Eight spin-½ fermions on Haldane's sphere at 2l = 7 with Gaussian repulsion, total spin 0

N = 8 spin-½ fermions share the 8 orbitals of one Landau level on a sphere, a finite shell with l = 7/2. That is the value 2l = N − 1 of the ferromagnetic ν = 1 state. With n_m the number of pairs of angular momentum 2l − m (spin triplets for odd m, singlets otherwise), and Haldane's pseudopotentials V_m as coefficients,
H = 0.735 n₀ + 0.554 n₁ + 0.43 n₂ + 0.345 n₃ + 0.287 n₄ + 0.249 n₅ + 0.225 n₆ + 0.215 n₇.
These are the rounded values for exp(−r²/8) in the n = 0 Landau level, with r the chord in magnetic lengths ℓ and radius √(7/2). There is no neutralizing background. Bound the lowest energy E with total spin S = 0.

After allowing for any numerical error, bounds are rounded outwards (lower ones down, upper ones up), and the certificate's constant down. Gaps come from the printed numbers.

The 8 numbers n_m ≥ 0 sum to 28, of which S(S + 1)/2 + 3N(N − 2)/8 = 18 are triplets. Spread evenly over the pair states they give 12.686, the mean energy of all 1,764 states with S = S_z = 0. The best S = 0 vector in 390 occupation states (90 ms) gives E ≤ 11.845. Gaps to the upper bound are given as shares of the 0.841 gained below that mean.

Minimizing ⟨H⟩ over mean n_m, under conditions that every state obeys, bounds E from below. The rank-k density multipole has the square G_k = 8 + 2 Σ R_k(m) n_m ≥ 0, where the 6j symbol in R_k(m) = 8(−1)^m{7/2 7/2 7−m; 7/2 7/2 k} makes it a polynomial in x = (7 − m)(8 − m)/31.5 − 1: R₁ = x, R₂ = (63 x² + 2 x − 21)/40. The spin density gives G′_k = 24 + 2 (Σ_triplet − 3 Σ_singlet) R_k n_m ≥ 0.
With G₁ alone, the minimum 11.422 has n₁ = 48/11, n₂ = 10 and n₃ = 150/11, where R₁ ≈ 0.333, −0.048, −0.365 and G₁ = 0.
With G₁ and G₂ alone, the minimum 11.747 has n₁ = 716/77, n₂ = 10, n₃ = 36/11 and n₇ = 38/7, where R₂ ≈ −0.333, −0.524, −0.333, 1.000 and G₁ = G₂ = 0.
With G₁, …, G₃ alone, the minimum 11.763 has n₁ = 281/22, n₂ = 10/7, n₃ = 115/22, n₄ = 5.5 and n₆ = 43/14, where R₃ ≈ −0.515, −0.013, 0.437, 0.403, −0.619 and G₁ = G₂ = G₃ = 0.
Each row gives the bound, and the multipole that its minimum violates most (relative to its constant term), both from unrounded n_m.
conditions | E ≥ | gap | worst multipole | time
G_k, k ≤ 1 | 11.422 | 50% | G₂ = −14 | <1 ms
G_k, k ≤ 2 | 11.747 | 12% | G₃ = −9.8 | <1 ms
G_k, k ≤ 3 | 11.763 | 9.8% | G₄ = −0.65 | <1 ms
G_k, k ≤ 4 | 11.763 | 9.8% | all ≥ 0 | <1 ms
all G_k, G′_k | 11.763 | 9.8% | all ≥ 0 | 2 ms
Onsager's choice, subtracting the potential's own multipole expansion, gives 11.754 (gap 11%).

A rounded certificate for the full linear program subtracts
0.1528 G₁ + 0.0263 G₂ + 0.0023 G₃ + 0.0001 G′₂ + 0.0002 (triplets − 18)
from H, leaving the constant −1.45000 and pair energies ≥ 0.47176. So E ≥ 28·0.47176 − 1.45000 ≥ 11.759. The best trial state's excess of 0.086 over that sits, by unrounded values, in G₂ (71%) and G₃ (22%), with the other 7% in smaller terms. The unrounded certificate, which isn't printed, proves the stronger 11.763.

For cubic O, O†O + OO† has no three-body part, so it constrains the n_m too. Its positivity for O = a†a†a† (T1: 16 blocks up to 3×3, 40 ms) gives 11.787 (gap 6.9%). Adding O = a†a†a (T2: 21 blocks up to 8×8, 80 ms) gives 11.794 (gap 6.1%). In all, 11.794 ≤ E ≤ 11.845, with the lower bound from the run with T2, whose own certificate isn't printed.

The mean n_m at each optimum, and the structure factor from all the unrounded n_m (uncertified):
m | x | spread evenly | linear program | + T1, T2 | best trial
0 | 0.78 | 4.17 | 0.05 | 1.15 | 2.72
1 | 0.33 | 8.36 | 12.59 | 10.01 | 6.45
2 | −0.05 | 3.06 | 1.59 | 2.98 | 4.53
3 | −0.37 | 5.79 | 5.41 | 5.90 | 7.67
4 | −0.62 | 1.94 | 5.20 | 4.04 | 1.86
5 | −0.81 | 3.21 | 0 | 1.91 | 3.26
6 | −0.94 | 0.83 | 3.17 | 1.83 | 0.89
7 | −1.00 | 0.64 | 0 | 0.17 | 0.62
G_k/8 for k = 1, …, 7, linear program: 0, 0, 0, 0, 0.10, 0.92, 1.79.
+ T1, T2: 0.00, 0.10, 0.47, 0.29, 0.48, 0.79, 1.21.
Best trial: 0.00, 0.29, 0.99, 0.99, 0.62, 0.51, 0.62.

The same conditions, spin by spin:
S | E ≥ | E ≤
0 | 11.794 | 11.845
1 | 11.791 | 11.837
2 | 11.786 | 11.803
3 | 11.777 | 11.798
4 | 11.766 | 11.768
So the ground state has S = 4.